Lower bounds from smaller clusters, for charges (+3, −2, +3, −2) of masses (10, 10, 2, 1)

Four point charges move in continuous three-dimensional space, with H = Σ pᵢ²/2mᵢ + Σᵢ<ⱼ qᵢqⱼ/rᵢⱼ and ħ = 1. Particles 1 to 4 have charges +3, −2, +3, −2 and masses 10, 10, 2, 1. E is the bottom of the spectrum, at zero total momentum. Labels such as 12 name groups of particles. Bound E by splitting H.

Bounds are rounded outwards (lower ones down, upper ones up). Gaps, and percentages of them, come from the printed numbers.

If H is split into pieces, E is at least the sum of their ground energies. An attraction −g/r with kinetic energy νk²/2, where the momentum k is conjugate to the separation, has the ground energy −g²/(2ν). An isolated pair has ν = 1/mᵢ + 1/mⱼ:
attracting pairs | g | ν | energy alone
12 | 6 | 0.2 | −90
14 | 6 | 1.1 | −16.36
23 | 6 | 0.6 | −30
34 | 6 | 1.5 | −12

Drop the repulsions (13, 24) and divide each particle's kinetic energy equally among its attractions. Rounded down, the pairs get ν₁₂ = 0.1; ν₁₄ = 0.55; ν₂₃ = 0.3; ν₃₄ = 0.75, so E ≥ −½[36/0.1 + 36/0.55 + 36/0.3 + 36/0.75] ≥ −296.73. Better, particle 1 gives all to 12; 2 gives all to 12; 3 gives all to 23; 4 gives 0.5 to 14 and 0.5 to 34. Then ν₁₂ = 0.2; ν₁₄ = ν₂₃ = ν₃₄ = 0.5, and E ≥ −½[36/0.2 + 3 × 36/0.5] = −198.00.

At zero total momentum p₁ can be eliminated, and any combination Σcₙpₙ with cⱼ − cᵢ = 1 (and c₁ = 0) is conjugate to the separation of i and j. A semidefinite program picks
k₁₂ = p₂ + 0.617p₃ + 0.444p₄, ν₁₂ = 0.1968
k₁₄ = 0.037p₂ + 0.155p₃ + p₄, ν₁₄ = 0.68
k₂₃ = −0.061p₂ + 0.939p₃ + 0.224p₄, ν₂₃ = 0.491
k₃₄ = −0.012p₂ − 0.315p₃ + 0.685p₄, ν₃₄ = 0.755
To three decimals, Σνk² is 0.2p₂² + 0.599p₃² + 1.098p₄² + 0.2p₂·p₃ + 0.199p₂·p₄ + 0.199p₃·p₄, and twice the kinetic energy is 0.2p₂² + 0.6p₃² + 1.1p₄² + 0.2p₂·p₃ + 0.2p₂·p₄ + 0.2p₃·p₄. Unrounded, the latter minus the former is positive semidefinite. So E ≥ −½[36/0.1968 + 36/0.68 + 36/0.491 + 36/0.755] ≥ −178.44.

A triple can also keep part of a repulsion. Each takes a positive part of the kinetic form, which fixes its three ν (rounded here, with their shares of the isolated values; the rest of each is spent in triples that lack that pair). Its energy is at least inf (hφ)/φ for its Hamiltonian h and any φ > 0 (Barta). Here log φ is a polynomial of 255 terms in compactified distances, and Bernstein expansions verify the infimum. With optimized shares:
124: potential −2.28/r₁₂ − 3.3/r₁₄ + 3.48/r₂₄, with ν₁₂ = 0.07600 (38%), ν₁₄ = 0.19487 (18%), ν₂₄ = 0.04709 (4.3%). Its pair 12 alone would have −34.20, and the triple is above −34.249.
123: potential −3.72/r₁₂ − 5.58/r₂₃ + 5.67/r₁₃, with ν₁₂ = 0.1240 (62%), ν₂₃ = 0.2998 (50%), ν₁₃ = 0.1521 (25%). Its pair 12 alone would have −55.80, and the triple is above −55.901.
234: potential −0.42/r₂₃ − 1.5/r₃₄ + 0.52/r₂₄, with ν₂₃ = 0.1644 (27%), ν₃₄ = 0.3750 (25%), ν₂₄ = 0.0801 (7.3%). Its pair 34 alone would have −3.000, and the triple is above −3.007.
134: potential −2.7/r₁₄ − 4.5/r₃₄ + 3.33/r₁₃, with ν₁₄ = 0.6730 (61%), ν₃₄ = 1.1250 (75%), ν₁₃ = 0.0887 (15%). Its pair 34 alone would have −9.000, and the triple is above −9.012.
So E ≥ −34.249 − 55.901 − 3.007 − 9.012 ≥ −102.17.

From above, the separately calculated fragments 12 + 34 give E ≤ −102.00, which 200 correlated Gaussians don't improve. Relative to that energy:
pieces | E ≥ | gap | seconds
pairs, equal shares | −296.73 | 191% | –
pairs, tuned shares | −198.00 | 94% | –
pairs, mixed momenta | −178.44 | 75% | 0.03
triples | −102.17 | 0.17% | 68
Thus −102.17 ≤ E ≤ −102.00, from the row for triples. Triples close 99.8% of the gap that pairs leave.

The rest is uncertified. The triples' own trial energies add up to −102.00, so all of their gap could come from bounding them, and not from the splitting. With the repulsions dropped, the best triples would give about −175. The last column is the loss, relative to |E|, of the best splitting without that triple and its copies.
triple | loss without it
124 | 8.2%
123 | 27%
234 | under 0.5%
134 | 5.8%